Certifying the spin gap of a C₁₀H₁₀ non-Kekulé diradical with one pentagon in the Pariser–Parr–Pople model

The molecule is C₁₀H₁₀, with the SMILES [CH2]C1=CC(=CC=C)C([CH2])=C1. Its 10 carbons, numbered in that order, have one π orbital each, and the 10 bonds are 1–2–…–7, 8–9, 2–10, 4–8 and 8–10. The Hamiltonian is H = −t Σ hᵢⱼ + U Σ nᵢ↑nᵢ↓ + Σ Vᵢⱼ(nᵢ − 1)(nⱼ − 1), where hᵢⱼ = Σσ (c†ᵢσ cⱼσ + h.c.) hops along a bond. Here t = 2.4 eV and U = 11.26 eV. The geometry is idealized as flat, with bonds of 1.4 Å, regular rings, radial bonds from the rings and 120° angles in the chains; 8–4–5–6 and 4–5–6–7 are trans. The last sum has each pair of atoms once. At r Å apart, Vᵢⱼ is Ohno's form U/√(1 + (Ur/14.4)²) rounded to 0.01 eV, which at the shortest distances gives 7.59 eV at 1.40 Å, 5.54 eV at 2.265 Å and 5.25 eV at 2.425 Å.

For 10 π electrons in this finite lattice model, E(S) is the lowest energy with total spin S. Which spin lies lowest, and by how much?

Bounds are rounded outwards (lower ones down, upper ones up). Gaps and ratios come from the rounded numbers.

The Hückel levels are −5.537, −3.755, −2.927, −1.952, 0 (twice), 1.380, 3.257, 4.553 and 4.983 eV, so 10 free electrons leave an open shell, with two in the two orbitals at 0 eV. That level is spanned by |1⟩ − |3⟩ + |5⟩ − |7⟩ and |1⟩ + |9⟩ − |10⟩. The odd ring on atoms 2, 3, 4, 8 and 10 puts the graph outside Lieb's theorem. The table has the first four of the six possible spins.

S | multiplets | free electrons | E(S) ≤ (Lanczos vector)
0 | 19,404 | −28.34 | −19.856
1 | 29,700 | −28.34 | −20.068
2 | 12,375 | −25.01 | −17.731
3 | 1,925 | −18.83 | −13.050

The trial states suggest Δ = E(0) − E(1) ≈ 0.212 eV, but a positive lower bound on Δ needs a lower bound on E(0) above −20.068 eV. We minimize ⟨H⟩ over moments for which ⟨A†B⟩ is a positive semidefinite matrix, and verify the dual solution in interval arithmetic. The sector enters as ⟨A†Z⟩ = 0 for Z = Σnᵢ − 10 and the total Sᶻ − S and S⁺, which annihilate a multiplet's top state. Rung 0 draws A and B from 1, cᵢσ, nᵢ, nᵢ↑nᵢ↓, cᵢ↑cᵢ↓ and the spins Sᵢ, and each later rung adds a family, all together with adjoints, spin-rotated images and i ↔ j.

rung | added | moments | seconds | E(0) ≥ | E(1) ≥ | Δ ≥ | Δ ≤
0 | – | 335 and 615 | 0.8 | −28.314 | −28.300 | −8.246 | 8.444
1 | nᵢ↓cᵢ↑ on the 10 atoms | 470 and 885 | 1.5 | −24.050 | −23.499 | −3.982 | 3.643
2 | c†ᵢσ cⱼσ′ and cᵢσ cⱼσ′ on the 10 bonds | 1021 and 2365 | 16 | −21.843 | −21.351 | −1.775 | 1.495
3 | Sᶻᵢcⱼ↑ + S⁻ᵢcⱼ↓ on the 10 bonds | 1469 and 3261 | 31 | −21.118 | −20.970 | −1.050 | 1.114

No rung proves Δ > 0: the last leaves 1.262 eV between the bounds on E(0), which is 6.0 times the expected gap. The differences of each rung's two lower bounds, −0.551, −0.492 and −0.148 eV from rung 1 on, are only estimates, and rungs 1, 2 and 3 have the sign opposite to the trial states'.

Fixing Sᶻ = 0 alone could never prove this order, since the triplet has such a component too. At rung 1 the bound with no condition on the spin is −24.050 eV, against −24.050 eV for S = 0.

Some uncertified moments at rung 3, beside the trial states', are:

moment | S = 0, optimum | S = 0, trial | S = 1, optimum | S = 1, trial
⟨Sᶻ₁⟩ | 0.000 | 0.000 | 0.278 | 0.283
⟨Sᶻ₂⟩ | 0.000 | 0.000 | −0.049 | −0.082
⟨Sᶻ₃⟩ | 0.000 | 0.000 | 0.156 | 0.192
⟨Sᶻ₄⟩ | 0.000 | 0.000 | −0.024 | −0.061
⟨Sᶻ₅⟩ | 0.000 | 0.000 | 0.145 | 0.180
⟨Sᶻ₆⟩ | 0.000 | 0.000 | −0.038 | −0.057
⟨Sᶻ₇⟩ | 0.000 | 0.000 | 0.158 | 0.164
⟨Sᶻ₈⟩ | 0.000 | 0.000 | −0.034 | −0.053
⟨h₁₂⟩ | 1.229 | 1.521 | 1.203 | 1.281
⟨h₂₃⟩ | 0.976 | 0.676 | 0.976 | 0.886
⟨h₂,₁₀⟩ | 1.010 | 0.846 | 1.010 | 0.975
⟨h₃₄⟩ | 1.207 | 1.370 | 1.191 | 1.206
⟨h₄₅⟩ | 1.129 | 0.941 | 1.145 | 1.155
⟨h₄₈⟩ | 0.796 | 0.684 | 0.760 | 0.610
⟨h₅₆⟩ | 1.101 | 1.110 | 1.074 | 0.993
⟨h₆₇⟩ | 1.468 | 1.455 | 1.489 | 1.552
electrons per orbital at −2.927 | 1.933 | 1.886 | 1.917 | 1.898
electrons per orbital at −1.952 | 1.921 | 1.866 | 1.885 | 1.874
electrons per orbital at 0.000 | 0.992 | 0.985 | 0.995 | 1.000
electrons per orbital at 1.380 | 0.123 | 0.223 | 0.161 | 0.168

For the plain Hubbard model on the same graph, in units of t, the first rungs give these lower bounds on Δ.

model | E(1) ≤ | E(0) ≤ | difference | rung 1 | rung 2
Hubbard, U = 1t | −9.662 | −9.590 | 0.072 | −0.344 | −0.324
Hubbard, U = 2t | −7.894 | −7.807 | 0.087 | −0.681 | −0.600
Hubbard, U = 4t | −5.421 | −5.353 | 0.068 | −1.102 | −0.900